Sharing the kinetic energy among the terms of the Cornell potential for bottom–charm mesons

In the continuum in three dimensions, H = −0.4∇² + V(r), in GeV and GeV⁻¹, for a reduced mass of 1.25, with V(r) = −0.25/r + 0.15r. Bound the lowest level E for ℓ = 0, ℓ = 1 and ℓ = 3 by splitting H into two one-term problems. Errors, in brackets, are relative to the kinetic energy.

Bounds are rounded outwards (lower ones down, upper ones up), and the scaled levels ε are rounded down. Errors come from the printed numbers.

Give each term a share x of T = −0.4∇². The lowest level of a sum is at least the sum of the lowest levels, which by scaling are 0.15625ε/x for −0.25/r and 0.4·0.375^(2/3) x^(1/3) ε for 0.15r. Each ε is the level for coefficients of unit size. It depends on λ, where the centrifugal term is (λ² − ¼)/r². For −1/r, ε = −1/(1 + 2λ)². Validated node counts bound ε from below in the other cases. The best shares make ⟨T⟩ equal in the pieces' own ground states. Next, λ²/r² can have its own shares y, so that a piece's kinetic part is proportional to x(−d²/dr² − 1/(4r²)) + yλ²/r², and its own λ is λ√(y/x). The best y make the pieces agree on ⟨1/r²⟩ too. Moments are uncertified, as is a piece's slack, which is its energy in the true state minus its lowest level. Errors are measured from the middle of the true level's interval.

For ℓ = 0, λ = 0.5, and the true level has 0.319637 < E < 0.319638, ⟨T⟩ ≈ 0.230 and ⟨1/r²⟩ ≈ 0.945. With ε = −0.25 and 2.3381, equal shares give −0.0781 + 0.3860, or E ≥ 0.307 (5.5%), and ⟨T⟩ ≈ 0.156 and 0.257. Shares 0.411 and 0.589 give −0.09504 + 0.40768, or E ≥ 0.3126 (3.1%), with ⟨T⟩ ≈ 0.231 and 0.231, and ⟨1/r²⟩ ≈ 1.16 and 0.832. With both kinds of share:
term | x | y | own λ | ε | level | ⟨1/r²⟩ | share of slack
−0.25/r | 0.29 | 0.566 | 0.69852 | −0.17404 | −0.09377 | 0.966 | 70%
0.15r | 0.71 | 0.434 | 0.39092 | 2.21381 | 0.41081 | 0.965 | 30%
This sums to E ≥ 0.3170 (1.1%), so y removes 63% of the error. The radial function exp(−½(r/b)²) has ⟨H⟩ ≈ 0.6/b² − 0.282095/b + 0.169257b. At b = 1.63 that is 0.22583 − 0.17306 + 0.27589, so E ≤ 0.3287 (3.9%). The radial function exp(−½(r/b)^1.5) has ⟨H⟩ ≈ 0.338529/b² − 0.223245/b + 0.225686b. At b = 1.22 that is 0.227445 − 0.182988 + 0.275337, so E ≤ 0.31980 (0.071%).

For ℓ = 1, λ = 1.5, and the true level has 0.6031968 < E < 0.6031969, ⟨T⟩ ≈ 0.268 and ⟨1/r²⟩ ≈ 0.193. With ε = −0.0625 and 3.36125, equal shares give −0.0195 + 0.5549, or E ≥ 0.535 (25%), and ⟨T⟩ ≈ 0.0391 and 0.370. Shares 0.191 and 0.809 give −0.05113 + 0.65148, or E ≥ 0.6003 (1.1%), with ⟨T⟩ ≈ 0.268 and 0.268, and ⟨1/r²⟩ ≈ 0.223 and 0.188. With both kinds of share:
term | x | y | own λ | ε | level | ⟨1/r²⟩
−0.25/r | 0.092 | 0.238 | 2.4126 | −0.0294699 | −0.050051 | 0.194
0.15r | 0.908 | 0.762 | 1.3741 | 3.24157 | 0.652927 | 0.194
This sums to E ≥ 0.60287 (0.12%), so y removes 89% of the error. The radial function r exp(−½(r/b)^1.6) has ⟨H⟩ ≈ 0.5844285/b² − 0.1476157/b + 0.2946886b. At b = 1.48 that is 0.2668136 − 0.0997403 + 0.4361391, so E ≤ 0.603213 (0.0060%).

For ℓ = 3, λ = 3.5, and the true level has 0.99232708 < E < 0.99232709, ⟨T⟩ ≈ 0.370 and ⟨1/r²⟩ ≈ 0.0609. With ε = −0.015625 and 5.05092, equal shares give −0.0049 + 0.8339, or E ≥ 0.829 (44%), and ⟨T⟩ ≈ 0.00977 and 0.556. Shares 0.0812 and 0.9188 give −0.03007 + 1.02139, or E ≥ 0.9913 (0.28%), with ⟨T⟩ ≈ 0.370 and 0.371, and ⟨1/r²⟩ ≈ 0.0661 and 0.0605. With both kinds of share:
term | x | y | own λ | ε | level | ⟨1/r²⟩
−0.25/r | 0.032 | 0.0916 | 5.9216 | −0.00606249 | −0.0296020 | 0.0608
0.15r | 0.968 | 0.9084 | 3.3905 | 4.96627 | 1.0218872 | 0.0609
This sums to E ≥ 0.992285 (0.011%), so y removes 96% of the error. The radial function r³ exp(−½(r/b)^1.7) has ⟨H⟩ ≈ 1.1249369/b² − 0.10312312/b + 0.39082863b. At b = 1.74 that is 0.37156061 − 0.05926616 + 0.68004182, so E ≤ 0.9923363 (0.0025%).